Quantum free energy of two trapped particles with a double-well bond at T = 1

With ħ and Boltzmann's constant 1, H = (p_x² + p_y²)/2 + V on the whole plane, and V = x² + y² − (3/2)(x − y)² + (1/2)(x − y)⁴. Bound F = −T ln Z, where Z = tr e^(−H/T).

Bounds are rounded outwards (lower ones down, upper ones up), and the gaps between them come from the printed numbers, unless stated otherwise.

Expanded, V = (1/2)x⁴ − 2x³y + 3x²y² − 2xy³ + (1/2)y⁴ − (1/2)x² + 3xy − (1/2)y².

Take a Gaussian state centred at 0 with covariances [4/9, 1/9; 1/9, 4/9] in position and [5/4, 0; 0, 5/4] in momentum. By Wick, ⟨x⁴⟩ = 16/27, ⟨x³y⟩ = 4/27, ⟨x²y²⟩ = 2/9, ⟨xy³⟩ = 4/27, ⟨y⁴⟩ = 16/27, ⟨x²⟩ = 4/9, ⟨xy⟩ = 1/9 and ⟨y²⟩ = 4/9, so ⟨H⟩ = 5/4 + 8/27 − 8/27 + 2/3 − 8/27 + 8/27 − 2/9 + 1/3 − 2/9 = 65/36. The covariances' product has eigenvalues (n + ½)² = 5/12, 25/36, and those Bose occupations give the entropy S = Σ[(n + 1)ln(n + 1) − n ln n] ≈ 1.1858. Any state has ⟨H⟩ − TS ≥ F (Gibbs–Bogoliubov), so F ≤ 0.6198.

Oscillator states |n,m⟩ of frequencies 7/4 and 7/4 have ⟨H⟩ = (12/49)n² + (48/49)nm + (12/49)m² + (519/392)n + (519/392)m + 423/392, whose lowest values are 1.079, 2.648, 2.648, 4.707, 4.707, 5.196. By Peierls's inequality their Boltzmann factors sum to at most Z, so all those with n, m ≤ 17 together give F ≤ 0.6790.

From below, V = (9/10)x² + (1/5)xy + (9/10)y² − 49/50 + P with P = (1/2)(x² − 2xy + y² − 7/5)² ≥ 0. Dropping P lowers every level, and leaves a harmonic well with floor −49/50, Hessian [9/5, 1/5; 1/5, 9/5] and ω² = 8/5, 2. The floor plus Σ T ln(2 sinh(ω/2T)), about −0.98000 + 0.30080 + 0.42856, gives F ≥ −0.2507.

Golden–Thompson, tr e^(A+B) ≤ tr e^A e^B, puts F above its classical value: Z ≤ (T/2π) ∫e^(−V/T). The first factor is 0.159155, and interval arithmetic puts the integral at most 5.2218, so F ≥ 0.1850.

Jensen's inequality for paths about their centroid (Feynman–Hibbs) smears V with variance 1/(12T) = 1/12 into (1/2)x⁴ − 2x³y + 3x²y² − 2xy³ + (1/2)y⁴ + 2xy − 1/24. The same formula then bounds Z from below, with an integral of at least 3.7192, so F ≤ 0.5244.

Another split, picked for its gap in a larger basis, is V = (7/2)x² − 5xy + (7/2)y² − 8 + P with P = (1/2)(x² − 2xy + y² − 4)². Now keep P, and let Π project on the harmonic well's states of few quanta. The levels of ΠHΠ bound F from above. Replacing P by the smaller PΠ(ΠPΠ)⁻¹ΠP (Bazley–Fox) bounds it from below, and changes only finitely many harmonic levels, so the rest sum exactly. Gaps are relative to the estimated mean energy above V's minimum, Δ ≈ 2.29.
quanta | states | F ≥ | F ≤ | gap/Δ | time
1 | 3 | −3.185 | 1.049 | 185% | <0.01 s
2 | 6 | −1.853 | 0.701 | 112% | <0.01 s
4 | 15 | 0.050 | 0.515 | 20% | <0.01 s
6 | 28 | 0.463 | 0.500 | 1.6% | 0.01 s
8 | 45 | 0.4941 | 0.4965 | 0.10% | 0.02 s
12 | 91 | 0.496165 | 0.496179 | 0.00061% | 0.04 s
16 | 153 | 0.4961729 | 0.4961732 | 1.3×10⁻⁵% | 0.08 s
With 28 states the first levels lie in [1.0015, 1.0018], [2.415, 2.419], [2.450, 2.459], [3.829, 3.833], [3.864, 3.873], [4.33, 4.98]. With the first split, 45 states would leave an unrounded gap of 1.1% of Δ. That split's harmonic bound beats the first row's lower bound.

These are the bounds on F over a range of temperatures, with each simple method's parameters chosen anew.
T | harmonic: F ≥ | classical: F ≥ | 153 states | Gaussian: F ≤ | Peierls: F ≤ | Hibbs: F ≤
2 | −2.391 | −1.581 | [−1.373, −1.372] | −1.149 | −0.894 | −1.364
1 | −0.251 | 0.185 | [0.496, 0.497] | 0.620 | 0.679 | 0.525
1/2 | 0.322 | 0.485 | [0.944, 0.945] | 1.020 | 1.035 | 1.029
1/4 | 0.426 | 0.336 | [0.999, 1.000] | 1.065 | 1.073 | 1.304